Do 4dπ and 5gσ cross in PN²¹⁺?

An electron in ℝ³ has H = −½Δ − 15/r_A − 7/r_B in atomic units, with A and B fixed R apart. In ξ = (r_A+r_B)/R and η = (r_B−r_A)/R, the level 4dπ has axial angular momentum m = 1, one node in ξ and one node in η, and 5gσ has m = 0, no node in ξ and 4 nodes in η (the names are those of the united atom). Are their energies E(R) ever equal?

Bounds are rounded outwards (lower ones down, upper ones up). The column "apart by at least" and the percentage come from the printed bounds.

4dπ starts from charge 22's 4d as −121/8 − (121/16)R². 3pπ and 4dπ never cross, so at large R they end at −25/2 (n = 3 on A) and −225/32 (n = 4 on A), 4dπ with parabolic numbers n₁ = 1, n₂ = 1. There it is about −225/32 − 7/R.
5gσ starts from charge 22's 5g as −242/25 − (88/75)R². 1sσ, 2pσ, 3dσ, 4fσ and 5gσ never cross, so at large R they end at −225/2 (n = 1 on A), −225/8 (n = 2 on A), −49/2 (n = 1 on B), −25/2 (n = 3 on A) and −225/32 (n = 4 on A), 5gσ with parabolic numbers n₁ = 0, n₂ = 3. There it is about −225/32 − 7/R − 42/(5R²).
These series put 4dπ lower at small R and 5gσ lower at large R.

With E = −2p²/R², 2r_Ar_B(H−E) is the sum of X = −∂(ξ²−1)∂ + m²/(ξ²−1) + p²(ξ²−1) − 22Rξ on ξ > 1 and Y = −∂(1−η²)∂ + m²/(1−η²) + p²(1−η²) − 8Rη on |η| < 1. 4dπ pairs X's second eigenvalue α with Y's second β, and 5gσ the lowest with the fifth. As α + β grows with p and vanishes at the level, a level is above a trial energy exactly when its α + β > 0 there. On Laguerre and Legendre series, X and Y are diagonal plus a sum of squares. Dropping the squares beyond a cut gives exact floors under α and β, and zeroing the coefficients beyond it gives ceilings.
At R = 1 and p = 2.5, 4dπ has α ≤ −11.3 and β ≤ 10.6, so α + β ≤ −0.7; 5gσ has α ≥ −22.5 and β ≥ 23.5, so α + β ≥ 1. So 4dπ < −2(2.5/1)² < 5gσ.
At R = 1.5 and p = 3.8, 4dπ has α ≥ −12 and β ≥ 16, so α + β ≥ 4; 5gσ has α ≤ −29.7 and β ≤ 28.3, so α + β ≤ −1.4. So 5gσ < −2(3.8/1.5)² < 4dπ.
Hence they cross between 1 and 1.5. At 1.5, cuts at N Laguerre and L Legendre terms give:
N | L | 5gσ | 4dπ | apart by at least | time
3 | 6 | [−15.6, −13.1] | [−11.5, −11.2] | 1.6 | 10 ms
3 | 8 | [−14.49, −14.08] | [−11.35, −11.30] | 2.73 | 10 ms
4 | 10 | [−14.13, −14.12] | [−11.32, −11.31] | 2.8 | 10 ms

Bisecting [1, 1.5], with cuts that enclose each level to 1/30 of their difference before rounding:
R | 4dπ | 5gσ | lower | N, L (each the larger of the two levels')
1.2 | [−12.19, −12.18] | [−12.73, −12.72] | 5gσ | 4, 9
1.1 | [−12.54, −12.53] | [−12.12, −12.11] | 4dπ | 4, 9
1.15 | [−12.358, −12.355] | [−12.419, −12.418] | 5gσ | 4, 10
1.12 | [−12.47, −12.46] | [−12.24, −12.23] | 4dπ | 4, 9
1.14 | [−12.391, −12.390] | [−12.358, −12.357] | 4dπ | 4, 10
1.145 | [−12.374, −12.373] | [−12.388, −12.387] | 5gσ | 4, 10
1.142 | [−12.384, −12.383] | [−12.370, −12.369] | 4dπ | 4, 10
A crossing lies in [1.142, 1.145], a range of 0.26%. The product RE falls as R grows, by the virial theorem, so the energy there is between 1.145×(−12.374)/1.142 ≥ −12.407 and 1.142×(−12.383)/1.145 ≤ −12.350, using long cuts for 4dπ's floor at 1.145 and its ceiling at 1.142.

There, uncertified, 4dπ has kinetic energy 8.42, ⟨ξ⟩ = 1.77 and ⟨η⟩ = 0.05 in its eigenfunctions of X and Y, and 5gσ has 19.36, 1.43 and −0.10, so the slopes differ by 10.94/1.14 ≈ 9.6.

Since RE falls, on a stretch [x, y] the difference 4dπ − 5gσ is at least (y × 4dπ's floor at y − x × 5gσ's ceiling at x)/y:
on [2.11, 3], (2.11×14.3 − 3×9.3)/3 ≥ 0.757;
on [1.74, 2.11], (1.74×14.5 − 2.11×10.2)/2.11 ≥ 1.75;
on [1.5, 1.74], (1.5×14.1 − 1.74×10.8)/1.74 ≥ 1.35.
That excludes a crossing from 1.5 to 3.